3-state Potts model on the stuffed honeycomb lattice, with J₁, J₁′, J₂, J₂′ and J₃

The infinite stuffed honeycomb lattice consists of the integer points (x, y), of type A where x − y is divisible by 3 and B elsewhere, with metric R² = x² + xy + y². Each site has one of 3 colours s, and H = Σ J δ(sᵢ, sⱼ), counting each pair once, with couplings labelled by symmetry class.

class | R² | example | pairs per site
1 | 1 | (0,0) to (1,0), A–B | 2
1′ | 1 | (1,0) to (0,1), B–B | 1
2 | 3 | (2,0) to (0,1), B–B | 2
2′ | 3 | (0,0) to (1,1), A–A | 1
3 | 4 | (0,0) to (2,0), A–B | 2

Bound the ground-state energy per site, E₀, for (J₁, J₁′, J₂, J₂′, J₃) = (10, 7, −7, 10, 3), (10, 11, 6, 6, 9), (4, −4, 2, 2, 1) and (12, 12, 3, 8, 13).

With spatial averages P = ⟨δ(sᵢ, sⱼ)⟩, the energy per site is E = 2J₁P₁ + J₁′P₁′ + 2J₂P₂ + J₂′P₂′ + 2J₃P₃. An inequality that holds in every state of a small cluster can be averaged over all the cluster's symmetry images. That makes it a linear constraint on these moments in any configuration, periodic or not. Below, a, b, c, … are the values on a cluster's sites, in order, and brackets give the classes of their pairs. Each step adds a constraint that the last optimum violates, and minimizes E again. The steps were picked from a wider search, with the final certificate known.

For (10, 7, −7, 10, 3), E = 20P₁ + 7P₁′ − 14P₂ + 10P₂′ + 6P₃. Term by term, E ≥ −14 at the moments (P₁, P₁′, P₂, P₂′, P₃) = (0, 0, 1, 0, 0).
On the 4-site cluster a (0,0), b (1,0), c (2,0), d (1,1) [ab, bd, cd in class 1; bc in 1′; ad in 2′; ac in 3], unit weights give ⟨Σ N²⟩ = 4 + 6P₁ + 2P₁′ + 2P₂′ + 2P₃ ≥ 4+1+1, or L₁ = −1 + 3P₁ + P₁′ + P₂′ + P₃ ≥ 0. Here N is the total weight of the sites of one colour, and 3 integers with a given sum have the least Σ N² when as equal as possible. It was −1 at the last optimum; now linear programming gives E ≥ −8 at (0, 0, 1, 0, 1).
On the rhombus a (0,0), b (1,0), c (0,1), d (1,1) [ab, ac, bd, cd in 1; bc in 1′; ad in 2′], unit weights give ⟨Σ N²⟩ = 4 + 8P₁ + 2P₁′ + 2P₂′ ≥ 4+1+1, or L₂ = −1 + 4P₁ + P₁′ + P₂′ ≥ 0. It was −1; now E ≥ −15/2 at (1/4, 0, 1, 0, 1/4).
On a (0,0), b (1,0), c (1,1), d (−1,2) [ab, bc in 1; ac, ad, cd in 2′; bd in 3], unit weights give ⟨Σ N²⟩ = 4 + 4P₁ + 6P₂′ + 2P₃ ≥ 4+1+1, or L₃ = −1 + 2P₁ + 3P₂′ + P₃ ≥ 0. It was −1/4; now E ≥ −64/9 at (2/9, 0, 1, 1/9, 2/9).
On a (2,−1), b (0,0), c (1,0), d (0,1), e (1,1) [ac, bc, bd, ce, de in 1; cd in 1′; ab, ae, be in 2′; ad in 3], unit weights give ⟨Σ N²⟩ = 5 + 10P₁ + 2P₁′ + 6P₂′ + 2P₃ ≥ 4+4+1, or L₄ = −2 + 5P₁ + P₁′ + 3P₂′ + P₃ ≥ 0. It was −1/3; now E ≥ −13/2 at (1/4, 0, 1, 1/4, 0).
On (0,0), (2,0), (0,1) [ac in 1; bc in 2; ab in 3], weights 1, 1, −1 give ⟨Σ N²⟩ = 3 − 2P₁ − 2P₂ + 2P₃ ≥ 1, or L₅ = 1 − P₁ − P₂ + P₃ ≥ 0. It was −1/4; now E ≥ −19/3 at (1/6, 0, 1, 1/3, 1/6).
The certificate is E + 19/3 = 3L₁ + (7/3)L₄ + (2/3)L₅ + (5/3)P₁′ + (40/3)(1 − P₂), in which no term is negative. From above, a search of periodic cells suggests colour 1 at (0,0), (2,2); colour 2 at (2,0), (0,1), (1,2); otherwise colour 3, with periods (3,0), (0,3) (9-site √3×√3 cell). Per cell 3 of 18, 0 of 9, 18 of 18, 3 of 9 and 3 of 18 pairs are alike, which matches the optimum, so E₀ = −19/3.
Relative to the ordering energy (a uniformly random configuration’s energy minus this one’s), 29/3 + 19/3 = 16, the gap went 48%, 10%, 7.3%, 4.9%, 1.0%, 0, and dropping one constraint reopens it to 4.9% (L₄) or 1.0% (L₅). Dropping just L₁ costs nothing. For general couplings the multipliers are J₁ − J₂′ + J₃ on L₁, (2J₂′ − J₁ − J₃)/3 on L₄, (J₂′ + 4J₃ − 2J₁)/3 on L₅, (3J₁′ + J₂′ − 2J₁ − 2J₃)/3 on P₁′ and (2J₁ − 6J₂ − J₂′ − 4J₃)/3 on (1 − P₂). Varying J₁′ alone, the proof holds for J₁′ ≥ 16/3.

For (10, 11, 6, 6, 9), E = 20P₁ + 11P₁′ + 12P₂ + 6P₂′ + 18P₃. With L₁ to L₅, E ≥ 6 at (0, 0, 0, 1, 0).
On a (0,0), b (1,0), c (2,0), d (0,1) [ab, ad in 1; bc, bd in 1′; cd in 2; ac in 3], unit weights give ⟨Σ N²⟩ = 4 + 4P₁ + 4P₁′ + 2P₂ + 2P₃ ≥ 4+1+1, or L₆ = −1 + 2P₁ + 2P₁′ + P₂ + P₃ ≥ 0. It was −1; now E ≥ 17/2 at (0, 1/2, 0, 1/2, 0).
On the rectangle a (2,−1), b (0,0), c (2,0), d (0,1) [ac, bd in 1; cd in 2; ab in 2′; ad, bc in 3], unit weights give ⟨Σ N²⟩ = 4 + 4P₁ + 2P₂ + 2P₂′ + 4P₃ ≥ 4+1+1, or L₇ = −1 + 2P₁ + P₂ + P₂′ + 2P₃ ≥ 0. It was −1/2; now E ≥ 10 at (1/2, 0, 0, 0, 0).
On the centred triangle a (1,−1), b (1,0), c (2,0), d (0,1) [ab, bc, bd in 1′; ac, ad, cd in 2], unit weights give ⟨Σ N²⟩ = 4 + 6P₁′ + 6P₂ ≥ 4+1+1, or L₈ = −1 + 3P₁′ + 3P₂ ≥ 0. It was −1; now E ≥ 290/27 at (8/27, 2/27, 7/27, 4/27, 0).
On a (1,−1), b (0,0), c (1,0), d (2,0), e (0,1) [ab, bc, be in 1; ac, cd, ce in 1′; ad, ae, de in 2; bd in 3], unit weights give ⟨Σ N²⟩ = 5 + 6P₁ + 6P₁′ + 6P₂ + 2P₃ ≥ 4+4+1, or L₉ = −2 + 3P₁ + 3P₁′ + 3P₂ + P₃ ≥ 0. It was −1/9; now E ≥ 111/10 at (3/10, 1/10, 4/15, 2/15, 0).
On the centred hexagon a (1,−1), b (2,−1), c (0,0), d (1,0), e (2,0), f (0,1), g (1,1) [ab, ac, bd, be, cd, cf, dg, eg, fg in 1; ad, de, df in 1′; ae, af, ef in 2; bc, bg, cg in 2′; ag, bf, ce in 3], unit weights give ⟨Σ N²⟩ = 7 + 18P₁ + 6P₁′ + 6P₂ + 6P₂′ + 6P₃ ≥ 9+4+4, or L₁₀ = −5 + 9P₁ + 3P₁′ + 3P₂ + 3P₂′ + 3P₃ ≥ 0. It was −4/5; now E ≥ 37/3 at (1/3, 1/3, 0, 1/3, 0).
On the sites of L₁₀, weights 2, 1, 1, 1, 2, 2, 1 give ⟨Σ N²⟩ = 16 + 30P₁ + 12P₁′ + 24P₂ + 6P₂′ + 12P₃ ≥ 16+9+9, or L₁₁ = −3 + 5P₁ + 2P₁′ + 4P₂ + P₂′ + 2P₃ ≥ 0. It was −1/3; now E ≥ 25/2 at (1/3, 1/6, 1/6, 1/3, 0).
The certificate is E − 25/2 = (7/6)L₈ + (1/3)L₉ + (11/6)L₁₀ + (1/2)L₁₁ + (67/6)P₃. Take colour 1 at (0,0), (1,0), (1,2), (0,3); colour 2 at (0,1), (2,1), (3,1), (1,3); otherwise colour 3, with periods (2,2), (−2,4) (12-site 2×2 cell). Per cell 8 of 24, 2 of 12, 4 of 24, 4 of 12 and 0 of 24 pairs are alike, which matches the optimum, so E₀ = 25/2.
Relative to the ordering energy, 67/3 − 25/2 = 59/6, the gap went 66%, 41%, 25%, 18%, 14%, 1.7%, 0, and dropping one constraint reopens it to 5.9% (L₈), 0.56% (L₉), 13% (L₁₀) or 1.7% (L₁₁). For general couplings the multipliers are (J₁′ + 2J₂ + 4J₂′ − 4J₁)/6 on L₈, (2J₁ + J₁′ − 2J₂ − 3J₂′)/3 on L₉, (J₁′ − 2J₂ + 2J₂′)/6 on L₁₀, (2J₂ − J₁′)/2 on L₁₁ and (J₁′ + 12J₃ − 4J₁ − 2J₂)/6 on P₃. Varying J₂′ alone, the proof holds for 17/4 ≤ J₂′ ≤ 19/3. Below 17/4 the structure is beaten by colour 1 where x − y ≡ 1, 5 mod 6; colour 2 for 2, 4; otherwise colour 3 (6-site cell), with moments (0, 1/3, 1/3, 1, 0).

For (4, −4, 2, 2, 1), E = 8P₁ − 4P₁′ + 4P₂ + 2P₂′ + 2P₃. With L₁ to L₁₁, E ≥ −8/3 at (0, 1, 0, 1/6, 1/2).
On (1,0), (2,0), (0,1) [ab, ac in 1′; bc in 2], weights −1, 1, 1 give ⟨Σ N²⟩ = 3 − 4P₁′ + 2P₂ ≥ 1, or L₁₂ = 1 − 2P₁′ + P₂ ≥ 0. It was −1; now E ≥ −2/15 at (0, 11/15, 7/15, 2/5, 1/15).
On a (0,0), b (2,0), c (0,1), d (1,1) [ac, bd, cd in 1; bc in 2; ad in 2′; ab in 3], unit weights give ⟨Σ N²⟩ = 4 + 6P₁ + 2P₂ + 2P₂′ + 2P₃ ≥ 4+1+1, or L₁₃ = −1 + 3P₁ + P₂ + P₂′ + P₃ ≥ 0. It was −1/15; now E ≥ 0 at (0, 4/5, 3/5, 2/5, 0).
The certificate is E = 2L₁₂ + 2L₁₃ + 2P₁. Take colour 1 where x − y ≡ 0, 4, 5 mod 9; colour 2 for 1, 2, 6; otherwise colour 3 (9-site cell). Per cell 0 of 18, 6 of 9, 6 of 18, 3 of 9 and 6 of 18 pairs are alike, and the moments are (0, 2/3, 1/3, 1/3, 1/3), so E₀ = 0.
Relative to the ordering energy, 4, the gap went 67%, 3.3%, 0, and dropping one constraint reopens it to 50% (L₁₂) or 3.3% (L₁₃). The simpler choice of colour 1 where x − y ≡ 0 mod 6; colour 2 for 3; otherwise colour 3 (6-site cell) has moments (0, 1, 1, 1/3, 0), so the certificate's nonzero term is L₁₃ = 1/3, and it lies 2·(1/3) = 2/3 above the lower bound.

For (12, 12, 3, 8, 13), E = 24P₁ + 12P₁′ + 6P₂ + 8P₂′ + 26P₃. With L₁ to L₁₃, E ≥ 12 at (1/6, 0, 2/3, 1/2, 0).
On a (1,−1), b (0,0), c (1,0), d (2,0), e (−1,1), f (0,1), g (1,1), k (0,2), with [ab] for δ(a, b), add these lines, whose means follow the arrows:
  4([ab] + [bc] + [be] + [bf] + [cg] + [dg] + [fg] + [gk]) → 32P₁
  6([ac] + [cd] + [ef] + [fk]) + 4[cf] → 28P₁′
  5([ad] + [ek]) + [af] + [ce] + [ck] + [df] → 14P₂
  4[bg] → 4P₂′
  4([ag] + [bd] + [bk] + [eg]) → 16P₃
Over 3⁸ states the least sum is 18, so L₁₄ = −9 + 16P₁ + 14P₁′ + 7P₂ + 2P₂′ + 8P₃ ≥ 0. It was −2/3, but (7/30, 0, 2/3, 3/10, 0) still reaches 12.
On a (1,−1), b (2,−1), c (0,0), d (1,0), e (2,0), f (−1,1), g (0,1), k (1,1), l (0,2), add:
  4([bd] + [cg] + [gk]) + 3([ab] + [be] + [cd] + [dk]) + 2([ac] + [cf] + [ek] + [kl]) → 32P₁
  6[dg] + 5([ad] + [de]) + 2([fg] + [gl]) → 20P₁′
  3([ag] + [eg]) + 2([ae] + [fl]) → 10P₂
  3[ck] + 2([bc] + [bk]) → 7P₂′
  4[bg] + 3([ak] + [ce]) + 2([cl] + [fk]) → 14P₃
Over 3⁹ states the least sum is 17, so L₁₅ = −17 + 32P₁ + 20P₁′ + 10P₂ + 7P₂′ + 14P₃ ≥ 0. It was −23/30; now E ≥ 110/9 at (1/3, 0, 5/9, 1/9, 0).
On a (2,−1), b (0,0), c (1,0), d (2,0), e (3,0), f (0,1), g (2,1), k (−1,2), l (0,2), m (1,2), o (2,2), p (0,3), add:
  [ac] + [ad] + [bc] + [bf] + [de] + [eg] + [fk] + [go] + [kl] + [lp] + [mo] + [mp] → 12P₁
  [cd] + [cf] + [dg] + [fl] + [gm] + [lm] → 6P₁′
  [ab] + [ae] + [bk] + [eo] + [kp] + [op] → 6P₂′
  [af] + [ag] + [bd] + [bl] + [ce] + [ck] + [do] + [em] + [fp] + [gp] + [km] + [lo] → 12P₃
Over 3¹² states the least sum is 6, so L₁₆ = −1 + 2P₁ + P₁′ + P₂′ + 2P₃ ≥ 0. It was −2/9; now E ≥ 1198/93 at (29/93, 2/31, 11/31, 29/93, 0).
The certificate is E − 1198/93 = (104/93)L₁₀ + (6/31)L₁₄ + (4/31)L₁₅ + (104/31)L₁₆ + (390/31)P₃. Take colour 1 at (2,−1), (0,0), (3,0), (1,1), (4,1), (0,3), (1,4); colour 2 at (−1,0), (1,0), (5,0), (0,1), (3,1), (5,1), (1,2), (2,2), (0,5), (1,5); otherwise colour 3, with periods (3,3), (−3,6) (27-site 3×3 cell). Per cell 6 of 54, 6 of 27, 30 of 54, 15 of 27 and 0 of 54 pairs are alike, and the moments are (1/9, 2/9, 5/9, 5/9, 0), so 1198/93 ≤ E₀ ≤ 118/9. The gap, (6/31)·(8/9) + (4/31)·(4/9) = 64/279, comes from L₁₄ = 8/9 and L₁₅ = 4/9. The search did not close it.
Relative to the ordering energy, 76/3 − 118/9 = 110/9, the gap went 9.1%, 9.1%, 7.3%, 1.9%, and dropping one constraint widens it to 6.2% (L₁₀), 2.1% (L₁₄), 2.7% (L₁₅) or 7.3% (L₁₆). The simpler choice of colour 1 at (0,0), (0,1), (3,1), (5,1), (1,2), (0,5), (0,6), (1,6); colour 2 at (2,0), (3,0), (4,0), (4,1), (0,3), (1,3), (1,4), (1,5); otherwise colour 3, with periods (2,2), (6,−6) (24-site cell) has moments (5/12, 0, 1/3, 1/6, 0), so the certificate's nonzero terms are L₁₀ = 1/4, L₁₄ = 1/3 and L₁₅ = 5/6, and it lies (104/93)·(1/4) + (6/31)·(1/3) + (4/31)·(5/6) = 14/31 above the lower bound.

The searches whose results were kept took 1 s.